Pairing the squares of a quadratic Hamiltonian

A particle in the plane has coordinates x, y and momenta p, q, with [x, p] = [y, q] = i. Find the lowest energy E₀ of H = (p − 4y)² + (x + q)² + (x + 2y)² + (3x + y − p)².

E₀ is rounded down, and the product state's energy is rounded up. Percentages come from the rounded numbers as printed.

Number the squared operators in order, with [Lⱼ, Lₖ] = icⱼₖ. Then Lⱼ² + Lₖ² ≥ |cⱼₖ|, the difference being (Lⱼ ± iLₖ)†(Lⱼ ± iLₖ). The pairings give
  c₁₂ = −1 − 4 = −5 and c₃₄ = −1: H ≥ 6
  c₁₃ = −1 and c₄₂ = 1 + 1 = 2: H ≥ 3
  c₁₄ = −3 and c₂₃ = −2: H ≥ 5

Rotating L₂, L₃ and L₄ keeps H, and turns the first pairing's bound into n·(e ± b) for any unit vector n, where e and b are the two columns above. A rotation of all four makes two pairs that commute with each other, so the best n is sharp. Here e + b = (−6, 1, −5) and e − b = (−4, −3, −1), with squared lengths 62 and 26. So E₀ = √62 > 7.874.

With symmetrized products, H = 11x² + 10xy − 6xp + 2xq + 21y² − 10yp + 2p² + q². The best centred product state has √(11·2 − 3²) + √(21·1) = √13 + √21 < 8.189, which is 4.0% too high, while the best plain pairing, 6, is 24% too low.